Shooting with a truncated series for a Coulomb-plus-linear potential in three dimensions

(a) A particle in three dimensions has H = −∇² + V with V = r/2 − 10/r (ħ²/2m = 1). E₀ is its lowest energy with angular momentum ℓ = 1. Enclose E₀ with a few terms of a Taylor series.
(b) As in (a), with ℓ = 2.

(a) Writing ψ = rYf(r), with Y a spherical harmonic, makes f a radial function in 5 dimensions, with ∇²f = f″ + 4f′/r and weight r⁴.

Solve (H − E)Pφ = 0 by a series P = Σcₙrⁿ with c₀ = 1, and cut it off, leaving (H − E)Pφ = Rφ. If P > 0 and R ≥ 0, Barta's inequality gives E₀ ≥ E. If R ≤ 0 up to a first zero of P, then Pφ cut off there is a trial state, and E₀ ≤ E.

With E = −29/5 and φ = e^(−2r), n(n + 3)cₙ = (4n − 6)cₙ₋₁ + (9/5)cₙ₋₂ + (1/2)cₙ₋₃. So c₁ = (−2)/4 = −1/2 and c₂ = (−1 + 9/5)/10 = 2/25. Stopping there,
  P = 2r²/25 − r/2 + 1 = (2/25)(r − 25/8)² + 7/32 > 0
  R = r³/25 − 53r²/500 + 2r/25 = (1/25)r(r − 53/40)² + 391r/40000 ≥ 0
so E₀ ≥ −29/5 = −5.8.

With E = −57/10 and φ = e^(−5r/2), n(n + 3)cₙ = (5n − 5)cₙ₋₁ − (11/20)cₙ₋₂ + (1/2)cₙ₋₃. So c₁ = 0/4 = 0 and c₂ = (−11/20)/10 = −11/200. Stopping there,
  P(6) = 1 − 99/50 < 0
  −R = 11r³/400 − 121r²/4000 + r/20 = (11/400)r(r − 11/20)² + 6669r/160000 ≥ 0 up to r = 6
so E₀ ≤ −57/10 = −5.7.

With E = −23/4 and φ = e^(−5r/2), n(n + 3)cₙ = (5n − 5)cₙ₋₁ − (1/2)cₙ₋₂ + (1/2)cₙ₋₃. So c₁ = 0/4 = 0, c₂ = (−1/2)/10 = −1/20, c₃ = (−1/2 + 1/2)/18 = 0, c₄ = (1/40)/28 = 1/1120 and c₅ = (1/56 − 1/40)/40 = −1/5600. Stopping there,
  P(6) = 1 − 9/5 + 81/70 − 243/175 < 0
  −R = r⁶/11200 − 3r⁵/5600 + 11r⁴/2240 = (1/11200)r⁴(r − 3)² + 23r⁴/5600 ≥ 0 up to r = 6
so E₀ ≤ −23/4 = −5.75.

So −5.800 ≤ E₀ ≤ −5.750, a gap of 0.74% of the kinetic energy (6.72). Numerically (uncertified) E₀ ≈ −5.7609. On the same scale the lower bound misses it by 0.58%, and the upper bounds −5.700 and −5.750 by 0.91% and 0.16%.

(b) Writing ψ = r²Yf(r), with Y a spherical harmonic, makes f a radial function in 7 dimensions, with ∇²f = f″ + 6f′/r and weight r⁶.

With E = −19/10 and φ = e^(−5r/2), n(n + 5)cₙ = 5ncₙ₋₁ − (87/20)cₙ₋₂ + (1/2)cₙ₋₃. So c₁ = 5/6, c₂ = (25/3 − 87/20)/14 = 239/840 and c₃ = (239/56 − 29/8 + 1/2)/24 = 1/21. Stopping there,
  P = r³/21 + 239r²/840 + 5r/6 + 1 > 0
  R = r⁴/42 − 109r³/1680 + 2207r²/16800 = (1/42)r²(r − 109/80)² + 23431r²/268800 ≥ 0
so E₀ ≥ −19/10 = −1.9.

With E = −7/4 and φ = e^(−2r), n(n + 5)cₙ = (4n − 2)cₙ₋₁ − (9/4)cₙ₋₂ + (1/2)cₙ₋₃. So c₁ = 2/6 = 1/3, c₂ = (2 − 9/4)/14 = −1/56 and c₃ = (−5/28 − 3/4 + 1/2)/24 = −1/56. Stopping there,
  P(6) = 1 + 2 − 9/14 − 27/7 < 0
  −R = r⁴/112 − r³/32 + 29r²/672 = (1/112)r²(r − 7/4)² + 85r²/5376 ≥ 0 up to r = 6
so E₀ ≤ −7/4 = −1.75.

So −1.900 ≤ E₀ ≤ −1.750, a gap of 4.1% of the kinetic energy (3.62). Numerically (uncertified) E₀ ≈ −1.8095. On the same scale the lower bound misses it by 2.5%, and the upper by 1.6%.